Limits on short-range order in an alloy on the ABC-stacked triangular lattice

The infinite ABC-stacked triangular lattice consists of the integer points (x, y, z) with x − y ≡ z mod 3, with metric R² = x² + xy + y² + 4z². A fraction θ of the sites hold solute atoms (n = 1), and the rest host atoms (n = 0). Each symmetry class of pairs has a mean P = ⟨nᵢnⱼ⟩ and a Warren–Cowley parameter α = (P − θ²)/(θ − θ²).

class | R² | example | pairs per site
1 | 3 | (0,0,0) to (1,1,0) | 3
2 | 5 | (0,0,0) to (1,0,1) | 3
3 | 8 | (0,0,0) to (0,2,1) | 3

Bound α₃ from both sides, over all arrangements with (θ, α₁, α₂) = (1/2, −0.2, −0.25), (1/4, 0.5, 0.05), (1/5, −0.25, 0.05), (1/6, −0.15, 0.05) or (2/5, −0.05, −0.25).

An inequality that holds in every state of a small cluster can be averaged over all the cluster's symmetry images. That makes it a linear constraint on the moments (θ, P₁, P₂, P₃) in any configuration, periodic or not. Below, a, b, c, … are the values on a cluster's sites, in order, and brackets give the classes of their pairs. Coexisting domains of periodic structures attain any weighted mean of their moments.

For (1/2, −0.2, −0.25), P = (1 + α)/4.
On the equilateral triangle a (2,−1,0), b (0,0,0), c (1,1,0) [all pairs in class 1], the integer N = a+b+c has ⟨N⟩ = 3θ and ⟨N²⟩ = 3θ + 6P₁, so (N−1)(N−2) ≥ 0 gives L₁ = 1 − 3θ + 3P₁ ≥ 0.
P₁ = (3θ + L₁ − 1)/3 ≥ 1/6, so α₁ ≥ −1/3. Let I be solute atoms only where y ≡ 0 mod 2 (2-site cell, space group P2/m), with moments (1/2, 1/6, 1/6, 1/2). Pure I attains it.
On (0,0,0), (1,1,0) [in class 1], L₂ = ⟨b(1−a)⟩ = θ − P₁ ≥ 0.
P₁ = θ − L₂ ≤ 1/2, so α₁ ≤ 1. Let II be the pure host, with moments (0, 0, 0, 0). Let III be the pure solute, with moments (1, 1, 1, 1). The mixture (1/2) II + (1/2) III attains it.

Now fix α₁ = −0.2, so that P₁ = 1/5.
On the triangle a (0,0,0), b (1,1,0), c (1,0,1) [ab in class 1; ac, bc in 2], (a+b+c−1)(a+b+c−2) ≥ 0 gives L₃ = 1 − 3θ + P₁ + 2P₂ ≥ 0.
P₂ = (3θ + L₃ − 1 − P₁)/2 ≥ 3/20, so α₂ ≥ −2/5. Let IV be solute atoms only where z ≡ 0 mod 2 (2-site cell, space group R-3m), with moments (1/2, 1/2, 0, 0). The mixture (9/10) I + (1/10) IV attains it.
On the sites of L₃, (a+b−c)(a+b−c−1) ≥ 0 gives L₄ = θ + P₁ − 2P₂ ≥ 0.
P₂ = (θ + P₁ − L₄)/2 ≤ 7/20, so α₂ ≤ 2/5. Let V be solute atoms only where x + z ≡ 0 mod 2 (2-site cell, space group C2/m), with moments (1/2, 1/6, 1/3, 0). The mixture (1/20) II + (9/10) V + (1/20) III attains it.

Now fix α₂ = −0.25, so that P₁ = 1/5 and P₂ = 3/16.
On a (0,0,0), b (1,1,0), c (−1,2,0), d (1,0,1), e (0,2,1) [ab, ac, bc, de in 1; ad, bd, be, ce in 2; ae, cd in 3], N = a+b+c+d+e has ⟨N⟩ = 5θ and ⟨N²⟩ = 5θ + 8P₁ + 8P₂ + 4P₃, so (N−2)(N−3) ≥ 0 gives L₅ = 3 − 10θ + 4P₁ + 4P₂ + 2P₃ ≥ 0.
P₃ = (10θ + L₅ − 3 − 4P₁ − 4P₂)/2 ≥ 9/40, so α₃ ≥ −1/10. Let VI be solute atoms only where y + 2z ≡ 0, 1 mod 4 (4-site cell, space group C2/c), with moments (1/2, 1/6, 1/6, 1/3). The mixture (27/40) VI + (9/40) V + (1/10) IV attains it.
On (0,0,0), (1,1,0), (0,2,1) [ab in 1; bc in 2; ac in 3], (b+c−a)(b+c−a−1) ≥ 0 gives L₆ = θ − P₁ + P₂ − P₃ ≥ 0.
P₃ = θ − P₁ + P₂ − L₆ ≤ 39/80, so α₃ ≤ 19/20. The mixture (3/80) II + (9/10) I + (1/40) IV + (3/80) III attains it. These bounds on α₃ span 53% of a lone pair's range, −1 to 1.

For (1/4, 0.5, 0.05), P = (1 + 3α)/16, so P₁ = 5/32 and P₂ = 23/320.
Trivially P₃ ≥ 0, so α₃ ≥ −1/3. Let VII be solute atoms only where 2x + z ≡ 0, 2 mod 6 (6-site cell, space group C2/m), with moments (1/3, 1/6, 0, 0). The mixture (73/160) II + (21/160) VII + (69/320) V + (63/320) IV attains it.
P₃ = θ − P₁ + P₂ − L₆ ≤ 53/320, so α₃ ≤ 11/20. The mixture (21/40) II + (9/32) I + (27/160) IV + (1/40) III attains it. These bounds on α₃ span 66% of a lone pair's range, −1/3 to 1.

For (1/5, −0.25, 0.05), P = (1 + 4α)/25, so P₁ = 0 and P₂ = 6/125.
Trivially P₃ ≥ 0, so α₃ ≥ −1/4. Let VIII be solute atoms only where 2x + z ≡ 0 mod 6 (6-site cell, space group C2/m), with moments (1/6, 0, 0, 0). Let IX be solute atoms only at (0,0,0), with periods (1,0,1), (3,−2,−1), (1,2,−1) (4-site cell, space group C2/m), with moments (1/4, 0, 1/12, 0). The mixture (11/125) II + (42/125) VIII + (72/125) IX attains it.
On the tetrahedron a (0,0,0), b (1,1,0), c (−1,2,0), d (1,0,1) [ab, ac, bc in 1; ad, bd in 2; cd in 3], N = a+b+c−d has ⟨N⟩ = 2θ and ⟨N²⟩ = 4θ + 6P₁ − 4P₂ − 2P₃, so N(N−1) ≥ 0 gives L₇ = θ + 3P₁ − 2P₂ − P₃ ≥ 0.
P₃ = θ + 3P₁ − 2P₂ − L₇ ≤ 13/125, so α₃ ≤ 2/5. Let X be solute atoms only at (0,0,0), with periods (2,0,−1), (2,−2,1), (0,2,1) (4-site cell, space group R-3m), with moments (1/4, 0, 0, 1/4). Let XI be solute atoms only where y ≡ 0 mod 3 (3-site cell, space group C2/m), with moments (1/3, 0, 1/9, 1/9). The mixture (43/125) II + (28/125) X + (54/125) XI attains it. These bounds on α₃ span 52% of a lone pair's range, −1/4 to 1.

For (1/6, −0.15, 0.05), P = (1 + 5α)/36, so P₁ = 1/144 and P₂ = 5/144.
Trivially P₃ ≥ 0, so α₃ ≥ −1/5. The mixture (5/24) II + (1/2) VIII + (1/4) IX + (1/24) V attains it.
On the sites of L₅, N = a+b+c−d−e has ⟨N⟩ = θ and ⟨N²⟩ = 5θ + 8P₁ − 8P₂ − 4P₃, so N(N−1) ≥ 0 gives L₈ = θ + 2P₁ − 2P₂ − P₃ ≥ 0.
P₃ = θ + 2P₁ − 2P₂ − L₈ ≤ 1/9, so α₃ ≤ 3/5. The mixture (7/16) II + (11/36) X + (1/4) XI + (1/144) III attains it. These bounds on α₃ span 67% of a lone pair's range, −1/5 to 1.

For (2/5, −0.05, −0.25), P = (4 + 6α)/25, so P₁ = 37/250 and P₂ = 1/10.
On the octahedron a (0,0,0), b (1,1,0), c (−1,2,0), d (1,0,1), e (−1,1,1), f (0,2,1) [ab, ac, bc, de, df, ef in 1; ad, ae, bd, bf, ce, cf in 2; af, be, cd in 3], N = a+b+c+d+e+f has ⟨N⟩ = 6θ and ⟨N²⟩ = 6θ + 12P₁ + 12P₂ + 6P₃, so (N−2)(N−3) ≥ 0 gives L₉ = 1 − 4θ + 2P₁ + 2P₂ + P₃ ≥ 0.
P₃ = 4θ + L₉ − 1 − 2P₁ − 2P₂ ≥ 13/125, so α₃ ≥ −7/30. The mixture (14/125) XI + (61/125) VII + (103/375) VI + (47/375) V attains it.
P₃ = θ − P₁ + P₂ − L₆ ≤ 44/125, so α₃ ≤ 4/5. The mixture (12/125) II + (26/125) X + (3/5) I + (12/125) IV attains it. These bounds on α₃ span 62% of a lone pair's range, −2/3 to 1.

The searches whose results were kept took 0.02 s, with candidate clusters and inequalities already listed.